Grand potential of free fermions on a three-dimensional net with coordination 6 at T = 1/2

The infinite net has sites A, B and C in each cell (r₁,r₂,r₃). The bonds are A–B(1,0,0), A–B(1,1,0), A–B(1,0,−1), A–C, A–C(0,1,0), A–C(0,0,−1), B–C, B–C(0,−1,0), B–C(0,0,−1) and their translates, where a bare letter means cell 0. Spinless fermions hop with the one-particle matrix h, whose elements are −1 on every bond, with site energies 0 on A and 2 on B, C measured from the chemical potential. With Boltzmann's constant 1, bound W = 2/3 − T ln 2 − Ω, where Ω is the grand potential per site.

Bounds are rounded outwards (lower ones down, upper ones up), and the gaps between them come from the printed numbers.

Over h's eigenvalues ε, Ω = ⟨ε⟩/2 − T⟨ln 2cosh(ε/2T)⟩. So W is the mean of g(x) = (1/2) ln cosh(√x) over the spectrum of x = h². As a sum of T ln(1 + x/ν²) over Matsubara frequencies ν, g has derivatives of alternating sign. The absolute entries of h map the site weights (4, 5, 5) to (30, 37, 37), at most 15/2 times as much, so x ≤ 225/4.

Summing the squares in a row of hᵏ gives the diagonal of h²ᵏ.
At A, h²: 6×1² = 6; h⁴: 6² + 16×2² + 10×1² = 110; h⁶: 2×19² + 4×18² + 12² + 4×8² + 2×7² + 6×5² + 24×4² + 6×3² + 8×2² + 20×1² = 3156.
At B and C, h²: 2² + 6×1² = 10; h⁴: 10² + 3×4² + 3² + 9×2² + 15×1² = 208; h⁶: 38² + 27² + 2×25² + 19² + 2×18² + 12² + 4×10² + 3×8² + 7² + 2×6² + 6×5² + 21×4² + 6×3² + 9×2² + 19×1² = 5884.

For k = 0, 1, …, the moments mₖ = ⟨xᵏ⟩ begin 1, 26/3, 526/3, 14924/3, 513230/3, 19821976/3, 822957676/3, 35834810240/3. The means of (225/4 − x)xᵏ begin 571/12, 1873/6, 29327/6, 326245/3, 18094423/6, 292028474/3.

A Gauss, Radau or Lobatto rule replaces the spectrum by a few weighted nodes with the same moments up to order K, fixing none, one or both ends of x's range as nodes. The others are the roots of a polynomial that is orthogonal under the weight which vanishes at those ends. The rule integrates a Hermite interpolant of g, whose remainder has one sign, so rules with a node at 0 give lower bounds and the others upper bounds.
K = 1: Lobatto gives (571/675) g(0) + (104/675) g(225/4), so W ≥ 0.524.
   Gauss gives g(26/3), so W ≤ 1.127.
K = 2: Radau gives (451/789) g(0) + (338/789) g(263/13), so W ≥ 0.814.
   Radau gives 0.9576 g(3746/571) + 0.04239 g(225/4) ≈ 0.8973 + 0.1443, so W ≤ 1.042.
K = 3: Lobatto gives 0.4915 g(0) + 0.4911 g(15.66) + 0.01736 g(225/4) ≈ 0 + 0.8016 + 0.0591, so W ≥ 0.860.
   Gauss, from the roots of 451x² − 15548x + 55674, gives 0.82517 g(4.0586) + 0.17483 g(30.416) ≈ 0.552 + 0.422, so W ≤ 0.974.
K = 4: Radau, from the roots of 27837x² − 1373489x + 11808301, gives 0.4053 g(0) + 0.51848 g(11.09) + 0.076254 g(38.25) ≈ 0 + 0.684 + 0.209, so W ≥ 0.893.
   Radau, from the roots of x² − 27.002x + 74.422, gives 0.7470 g(3.116) + 0.24384 g(23.886) + 0.009153 g(225/4) ≈ 0.4112 + 0.5114 + 0.0312, so W ≤ 0.954.

Gaps are relative to the last row's midpoint, W ≈ 0.923, and some odd K are skipped.
K | W ≥ | W ≤ | gap/W
5 | 0.903 | 0.938 | 3.8%
6 | 0.912 | 0.932 | 2.2%
7 | 0.916 | 0.928 | 1.3%
8 | 0.9200 | 0.9264 | 0.69%
10 | 0.9223 | 0.9246 | 0.25%
12 | 0.92300 | 0.92386 | 0.093%
14 | 0.92327 | 0.92360 | 0.036%
These rules and 14 exact moments took 0.4 s. The high-temperature series begins 13/6 − 263/36 + 7462/135 − 872491/1512 ≈ −526.9, with growing terms. At K = 8, knowing only x ≤ 225/2 gives W ≤ 0.9273, and having no ceiling W ≤ 0.9280, which multiply the gap by 1.1 and 1.3.

Now reverse the hopping's sign on the A–B(1,0,−1) and A–C(0,0,−1) bonds.
At A, h²: 6×1² = 6; h⁴: 6² + 14×2² + 10×1² = 102; h⁶: 2×18² + 2×17² + 2×16² + 12² + 2×8² + 2×5² + 18×4² + 8×3² + 10×2² + 24×1² = 2484.
At B and C, h²: 2² + 6×1² = 10; h⁴: 10² + 3×4² + 3² + 6×2² + 15×1² = 196; h⁶: 38² + 25² + 23² + 21² + 18² + 17² + 16² + 12² + 2×10² + 8² + 2×6² + 5² + 16×4² + 7×3² + 12×2² + 24×1² = 4804.
The moments become 1, 26/3, 494/3, 12092/3, 333262/3, 9844616/3, …, first differing at m₂. With the same K for both models, it takes K = 8 to prove that this lowers Ω, by W ≥ 0.9287 against the old bound, W ≤ 0.9264.